Free energy of the Ising model with couplings of both signs on the corner-sharing octahedral lattice with two types of bond

The infinite corner-sharing octahedral lattice has sites A, B and C in each cell (x,y,z). With a bare letter meaning cell 0, the bonds of type 1 are the translates of A–B, A–B(−1,0,0), A–B(0,0,−1), A–B(−1,0,−1), A–C, A–C(0,−1,0), A–C(0,0,−1) and A–C(0,−1,−1); those of type 2 are the translates of B–C, B–C(1,0,0), B–C(0,−1,0) and B–C(1,−1,0). Each site has a spin + or −, and δᵢⱼ is 1 for equal spins and 0 otherwise. The Boltzmann weight has a factor (6/5)^δᵢⱼ for each bond of type 1 and (2/3)^δᵢⱼ for each bond of type 2. Up to a shift of the energy's zero, that is H = −ΣJσᵢσⱼ with βJ₁ = 0.091 and βJ₂ = −0.203. Z sums these weights on a box of N sites with free boundaries. Bound p = lim (ln Z)/N, which is −βf per site.

Bounds are rounded outwards (lower ones down, upper ones up). Gaps and percentages come from the printed numbers.

The best product state found is uniform. By Gibbs–Bogoliubov, p is at least any state's entropy plus its mean log weight, here ln 2 + (4/3) ln(6/5) + (2/3) ln(2/3), so p ≥ 0.6659.

Order the sites by z, then y, then x, then letter, and write the weight as a product of one factor W per site, which depends on that site and on a few earlier ones, its shield. Summing over the last site turns its W into a number R(shield), and so on backwards, so each site multiplies Z by between min R and max R. Moving a positive factor from some sites in one W to their translates in another leaves p unchanged, and can make R more even. Each site is numbered 0, and its shield 1, 2, … is the first k of its list, but always includes those before the semicolon, with which it interacts.
A: B(−1,0,0), C(0,−1,0), C(0,0,−1), B(0,0,−1), B(−1,0,−1), C(0,−1,−1); C(1,−1,0), C(−1,0,0), B(0,1,−1), C(1,0,−1), B(−1,1,−1), C(0,1,−1)
B: A, C(1,−1,0), C(0,−1,0); B(−1,0,0), C(1,0,−1), B(1,0,−1), B(0,0,−1), C(1,−1,−1), C(2,−1,0), C(−1,0,0), B(0,1,−1), B(1,1,−1)
C: B, A, B(−1,0,0); C(−1,0,0), B(0,1,−1), B(−1,1,−1), C(0,1,−1), C(0,0,−1), C(0,−1,0), C(1,1,−1), C(1,0,−1), B(1,1,−1)
Shield states are listed up to reversing all spins.

With nothing moved, only the sites that interact with site 0 matter.
A: W = (6/5)^(δ₀₁ + δ₀₂ + δ₀₃ + δ₀₄ + δ₀₅ + δ₀₆), so R(++++++) = 2.986 + 1 = 3.986, R(+++++−) = R(++++−+) = R(+++−++) = R(++−+++) = R(+−++++) = R(+−−−−−) = 2.488 + 1.200 = 3.688, R(+++−−−) = R(++−+−−) = R(++−−+−) = R(++−−−+) = R(+−++−−) = R(+−+−+−) = R(+−+−−+) = R(+−−++−) = R(+−−+−+) = R(+−−−++) = 2×1.728 = 3.456, and otherwise R = 3.514.
B: W = (6/5)^δ₀₁ · (2/3)^(δ₀₂ + δ₀₃), so R(+++) = 8/15 + 1 = 23/15, R(++−) = R(+−+) = 4/5 + 2/3 = 22/15, R(+−−) = 6/5 + 4/9 = 74/45.
C: W = (6/5)^δ₀₂ · (2/3)^(δ₀₁ + δ₀₃), so R(+++) = 8/15 + 1 = 23/15, R(++−) = R(+−−) = 4/5 + 2/3 = 22/15, R(+−+) = 4/9 + 6/5 = 74/45.
Hence, rounding outwards, 3.456 × 22/15 × 22/15 ≤ e^(3p) ≤ 3.986 × 74/45 × 74/45, and 0.668 ≤ p ≤ 0.793.

At k = 3, move factors from 5,6 of A to 0,2 of B; 3,4 of A to 0,1 of C; 3,5 of A to 0,3 of C; 1,3 of B to 0,2 of A; 2,3 of C to 0,1 of A and 1,2 of C to 0,1 of B.
A: W = (6/5)^(δ₀₁ + δ₀₂ + δ₀₃ + δ₀₄ + δ₀₅ + δ₀₆) · (20/21)^δ₅₆ · (22/23)^δ₃₄ · (35/36)^δ₃₅ · (17/18)^δ₀₂ · (27/28)^δ₀₁. The 32 sums run from R(++−−−−) = 1.161 + 1.837 = 2.998 to R(+++−−+) = 1.888 + 1.440 = 3.328.
B: W = (6/5)^δ₀₁ · (2/3)^(δ₀₂ + δ₀₃) · (21/20)^δ₀₂ · (18/17)^δ₁₃ · (29/30)^δ₀₁, so R(+++) = 1218/2125 + 18/17 = 204/125, R(++−) = 203/250 + 2/3 = 1109/750, R(+−+) = 348/425 + 63/85 = 39/25, R(+−−) = 29/25 + 7/15 = 122/75.
C: W = (6/5)^δ₀₂ · (2/3)^(δ₀₁ + δ₀₃) · (23/22)^δ₀₁ · (36/35)^δ₀₃ · (28/27)^δ₂₃ · (30/29)^δ₁₂, so R(+++) = 0.615 + 1.073 = 1.688, R(++−) = 0.8652 + 0.7094 ≈ 1.575, R(+−+) = 0.478 + 1.200 = 1.678, R(+−−) = 0.723 + 0.853 = 1.576.
Hence, rounding outwards, 2.998 × 1109/750 × 1.574 ≤ e^(3p) ≤ 3.329 × 204/125 × 1.689, and 0.647 ≤ p ≤ 0.739.

At k = 4, move factors from 1,3 of B to 0,2 of A; 2,3 of B to 0,4 of C; 2,3 of C to 0,1 of A; 1,2 of C to 0,1 of B and 1,3 of C to 0,4 of B.
A: W = (6/5)^(δ₀₁ + δ₀₂ + δ₀₃ + δ₀₄ + δ₀₅ + δ₀₆) · (23/24)^(δ₀₁ + δ₀₂). The 32 sums run from R(+−++−−) = 2×1.656 = 3.312 to R(++++++) = 2.742 + 1 = 3.742.
B: W = (6/5)^δ₀₁ · (2/3)^(δ₀₂ + δ₀₃) · (24/23)^(−δ₀₁ + δ₁₃) · (11/12)^δ₂₃ · (16/15)^δ₀₄, so R(++++) = 1.478, R(+++−) = 1.509, R(++−+) = 1.484, R(++−−) = 0.767 + 0.711 = 1.478, R(+−++) = 0.853 + 0.696 = 1.549, R(+−+−) = 1.542, R(+−−+) = 1.532, R(+−−−) = 1.489.
C: W = (6/5)^δ₀₂ · (2/3)^(δ₀₁ + δ₀₃) · (12/11)^δ₀₄ · (24/23)^(δ₁₂ + δ₂₃) · (15/16)^δ₁₃, so R(++++) = 0.594 + 1.021 = 1.615, R(+++−) = 0.544 + 1.114 = 1.658, R(++−+) = R(+−−−) = 0.9107 + 0.6957 ≈ 1.606, R(++−−) = R(+−−+) = 0.835 + 0.759 = 1.594, R(+−++) = 0.455 + 1.125 = 1.580, R(+−+−) = 0.417 + 1.227 = 1.644.
Hence, rounding outwards, 3.312 × 1.477 × 1.579 ≤ e^(3p) ≤ 3.743 × 1.549 × 1.659, and 0.681 ≤ p ≤ 0.755.

Next, arbitrary moved factors are optimized for each side separately, the lower one by a local search. The upper bound is then the Markov entropy decomposition, which replaces the entropy per site by that of a site given its shield. Gaps are relative to Δ = p − 0.6659, the gain over uniformly random states, which is 0.0358 at the midpoint of the best bounds.
k | shield states | p ≥ | p ≤ | gap/Δ | time
3 | 40 | 0.669 | 0.733 | 179% | 0.1 s
4 | 48 | 0.689 | 0.716 | 75% | 0.1 s
5 | 64 | 0.689 | 0.715 | 73% | 0.1 s
6 | 96 | 0.689 | 0.715 | 73% | 0.1 s
8 | 384 | 0.693 | 0.710 | 47% | 0.2 s
10 | 1,536 | 0.6992 | 0.7042 | 14% | 0.8 s
12 | 6,144 | 0.6994 | 0.7039 | 13% | 4 s

Adding B(−1,0,0) for B and C(−1,0,0) for C at k = 4 divides the gap by 2.4. The Bethe approximation, 0.7042, lies 0.84% of Δ above the best upper bound. At k = 8, the upper bound is 0.793 with nothing moved, no better with one-site factors and 0.710 with pairs, as with all factors.

The local distribution that attains the k = 12 upper bound has, uncertified, ⟨δᵢⱼ⟩ = 0.536 on type 1 and ⟨δᵢⱼ⟩ = 0.390 on type 2, against 0.500 and 0.500 in the product state. With the weight (2/3)^(δᵢⱼ) changed to w^(δᵢⱼ), w = 5/9 gives p ≤ 0.6182 and w = 4/5 gives p ≤ 0.8060. As p is convex in ln w, with slope (4/3)⟨δᵢⱼ⟩ on type 2, chords to p ≥ 0.6994 prove 0.33 ≤ ⟨δᵢⱼ⟩ ≤ 0.44, averaged over bonds of type 2.